Local energies for the spin-1/2 XXZ model on a graph of eight sites and ten bonds

The bonds ⟨ij⟩ are 1–2, 1–3, 2–4, 3–4, 3–5, 3–6, 4–7, 4–8, 5–7, 6–8. H = Σ J [SᵢˣSⱼˣ + SᵢʸSⱼʸ + Δ SᵢᶻSⱼᶻ], in the sector whose total Sᶻ is N below its maximum. Enclose the lowest eigenvalue E₀ for
  (a) N = 4; J = 4; Δ = 1
  (b) N = 4; J = 8 on 1–2, 3–4, 5–7, 6–8 and 4 elsewhere; Δ = 1
  (c) N = 4; J = 4; Δ = 0

Bounds are rounded outwards (lower ones down, upper ones up). Percentages come from the rounded numbers as printed.

(a) Turn sites 1, 4, 5 and 6 by π about z, which reverses the sign of the transverse terms (Marshall). No off-diagonal element is positive, so by Perron–Frobenius some ground state is nonnegative and has every symmetry. Up to the site permutations (1 7 6 2 5 8)(3 4) and (1 5)(2 7), and flipping all spins, the amplitudes (with their weights) are ψ₁ on ↓↓↓↓↑↑↑↑ (6), ψ₂ on ↓↓↓↑↓↑↑↑ (12), ψ₃ on ↓↓↓↑↑↑↓↑ (12), ψ₄ on ↓↓↑↑↓↓↑↑ (12), ψ₅ on ↓↓↑↑↓↑↑↓ (12), ψ₆ on ↓↑↓↑↓↓↑↑ (2), ψ₇ on ↓↑↓↑↓↑↑↓ (6), ψ₈ on ↓↑↓↑↑↑↓↓ (6), ψ₉ on ↓↑↑↓↓↓↑↑ (2). The weight w counts the configurations that share an amplitude. H is symmetric for the squared norm Σ wψ², and ⟨H⟩ = Σ wψ(Hψ)/Σ wψ². On the amplitudes, H acts as
  (Hψ)₁ = 2ψ₁ − 8ψ₃
  (Hψ)₂ = 2ψ₂ − 4ψ₃ − 4ψ₄
  (Hψ)₃ = −4ψ₁ − 4ψ₂ − 2ψ₃ − 4ψ₅
  (Hψ)₄ = −4ψ₂ − 2ψ₄ − 4ψ₅ − 2ψ₇ − 2ψ₉
  (Hψ)₅ = −4ψ₃ − 4ψ₄ − 2ψ₅ − 4ψ₈
  (Hψ)₆ = 2ψ₆ − 6ψ₇ − 2ψ₉
  (Hψ)₇ = −4ψ₄ − 2ψ₆ − 2ψ₇ − 6ψ₈
  (Hψ)₈ = −8ψ₅ − 6ψ₇ − 6ψ₈ − 2ψ₉
  (Hψ)₉ = −12ψ₄ − 2ψ₆ − 6ψ₈ − 10ψ₉
The row sums are −6, −6, −14, −14, −14, −6, −14, −22, −30, so E₀ ≥ −30 (Gershgorin).

For any positive ψ, the lowest level is a weighted average of the entry-by-entry ratios Hψ/ψ, as the overlap of ψ with that nonnegative ground state shows. So the least ratio is a lower bound (Barta), while ⟨H⟩ is an upper bound. ψ = (1, 1, 1, 2, 2, 2, 3, 4, 6) gives Hψ = (−6, −10, −18, −34, −32, −26, −42, −70, −112), with ratios of about −6, −10, −18, −17, −16, −13, −14, −17.5, −18.67. The least gives E₀ ≥ −56/3 ≥ −18.6667, and ⟨H⟩ = (−36 − 120 − 216 − 816 − 768 − 104 − 756 − 1680 − 1344)/(6 + 12 + 12 + 48 + 48 + 8 + 54 + 96 + 72) = −1460/89 ≤ −16.4044.

ψ = (2, 2, 3, 5, 5, 4, 6, 10, 18) gives Hψ = (−20, −28, −42, −86, −82, −64, −100, −172, −308), with ratios of about −10, −14, −14, −17.2, −16.4, −16, −16.67, −17.2, −17.11. The least gives E₀ ≥ −86/5 = −17.2, and ⟨H⟩ = (−240 − 672 − 1512 − 5160 − 4920 − 512 − 3600 − 10320 − 11088)/(24 + 48 + 108 + 300 + 300 + 32 + 216 + 600 + 648) = −9506/569 ≤ −16.7065.

Hence −17.2 ≤ E₀ ≤ −16.7065, a gap of 7.4% of the trial energy's depth below the best unsymmetrized configuration (at −10). Numerically (uncertified) E₀ ≈ −16.8292, so the lower bound has 75% of the slack.

(b) Now
  (Hψ)₁ = 6ψ₁ − 8ψ₃
  (Hψ)₂ = 2ψ₂ − 8ψ₃ − 4ψ₄
  (Hψ)₃ = −4ψ₁ − 8ψ₂ − 2ψ₃ − 4ψ₅
  (Hψ)₄ = −4ψ₂ − 2ψ₄ − 8ψ₅ − 2ψ₇ − 2ψ₉
  (Hψ)₅ = −4ψ₃ − 8ψ₄ − 2ψ₅ − 4ψ₈
  (Hψ)₆ = −2ψ₆ − 12ψ₇ − 4ψ₉
  (Hψ)₇ = −4ψ₄ − 4ψ₆ − 6ψ₇ − 12ψ₈
  (Hψ)₈ = −8ψ₅ − 12ψ₇ − 10ψ₈ − 4ψ₉
  (Hψ)₉ = −12ψ₄ − 4ψ₆ − 12ψ₈ − 14ψ₉
The row sums are −2, −10, −18, −18, −18, −18, −26, −34, −42, so E₀ ≥ −42.

ψ = (1, 1, 1, 2, 2, 3, 3, 4, 6) gives Hψ = (−2, −14, −22, −42, −40, −66, −86, −116, −168), with ratios of about −2, −14, −22, −21, −20, −22, −28.67, −29, −28. The least gives E₀ ≥ −29, and ⟨H⟩ = (−12 − 168 − 264 − 1008 − 960 − 396 − 1548 − 2784 − 2016)/(6 + 12 + 12 + 48 + 48 + 18 + 54 + 96 + 72) = −1526/61 ≤ −25.0163.

ψ = (1, 2, 2, 4, 4, 8, 10, 13, 18) gives Hψ = (−10, −28, −40, −104, −100, −208, −264, −354, −488), with ratios of about −10, −14, −20, −26, −25, −26, −26.4, −27.23, −27.11. The least gives E₀ ≥ −354/13 ≥ −27.2308, and ⟨H⟩ = (−60 − 672 − 960 − 4992 − 4800 − 3328 − 15840 − 27612 − 17568)/(6 + 48 + 48 + 192 + 192 + 128 + 600 + 1014 + 648) ≤ −26.3671.

Hence −27.2308 ≤ E₀ ≤ −26.3671, a gap of 7.0% of the trial energy's depth below the best unsymmetrized configuration (at −14). Numerically E₀ ≈ −26.6217, so the lower bound has 71% of the slack.

(c) Now
  (Hψ)₁ = −8ψ₃
  (Hψ)₂ = −4ψ₃ − 4ψ₄
  (Hψ)₃ = −4ψ₁ − 4ψ₂ − 4ψ₅
  (Hψ)₄ = −4ψ₂ − 4ψ₅ − 2ψ₇ − 2ψ₉
  (Hψ)₅ = −4ψ₃ − 4ψ₄ − 4ψ₈
  (Hψ)₆ = −6ψ₇ − 2ψ₉
  (Hψ)₇ = −4ψ₄ − 2ψ₆ − 6ψ₈
  (Hψ)₈ = −8ψ₅ − 6ψ₇ − 2ψ₉
  (Hψ)₉ = −12ψ₄ − 2ψ₆ − 6ψ₈
The row sums are −8, −8, −12, −12, −12, −8, −12, −16, −20, so E₀ ≥ −20.

ψ = (2, 2, 2, 3, 3, 2, 3, 4, 5) gives Hψ = (−16, −20, −28, −36, −36, −28, −40, −52, −64), with ratios of about −8, −10, −14, −12, −12, −14, −13.33, −13, −12.8. The least gives E₀ ≥ −14, and ⟨H⟩ = (−192 − 480 − 672 − 1296 − 1296 − 112 − 720 − 1248 − 640)/(24 + 48 + 48 + 108 + 108 + 8 + 54 + 96 + 50) = −208/17 ≤ −12.2352.

ψ = (5, 6, 7, 11, 11, 10, 14, 17, 20) gives Hψ = (−56, −72, −88, −136, −140, −124, −166, −212, −254), with ratios of about −11.2, −12, −12.57, −12.36, −12.73, −12.4, −11.86, −12.47, −12.7. The least gives E₀ ≥ −140/11 ≥ −12.7273, and ⟨H⟩ = (−1680 − 5184 − 7392 − 17952 − 18480 − 2480 − 13944 − 21624 − 10160)/(150 + 432 + 588 + 1452 + 1452 + 200 + 1176 + 1734 + 800) = −6181/499 ≤ −12.3867.

Hence −12.7273 ≤ E₀ ≤ −12.3867, a gap of 2.7% of the trial energy's depth below the best unsymmetrized configuration (at 0). Numerically E₀ ≈ −12.3956, so the lower bound has 97% of the slack.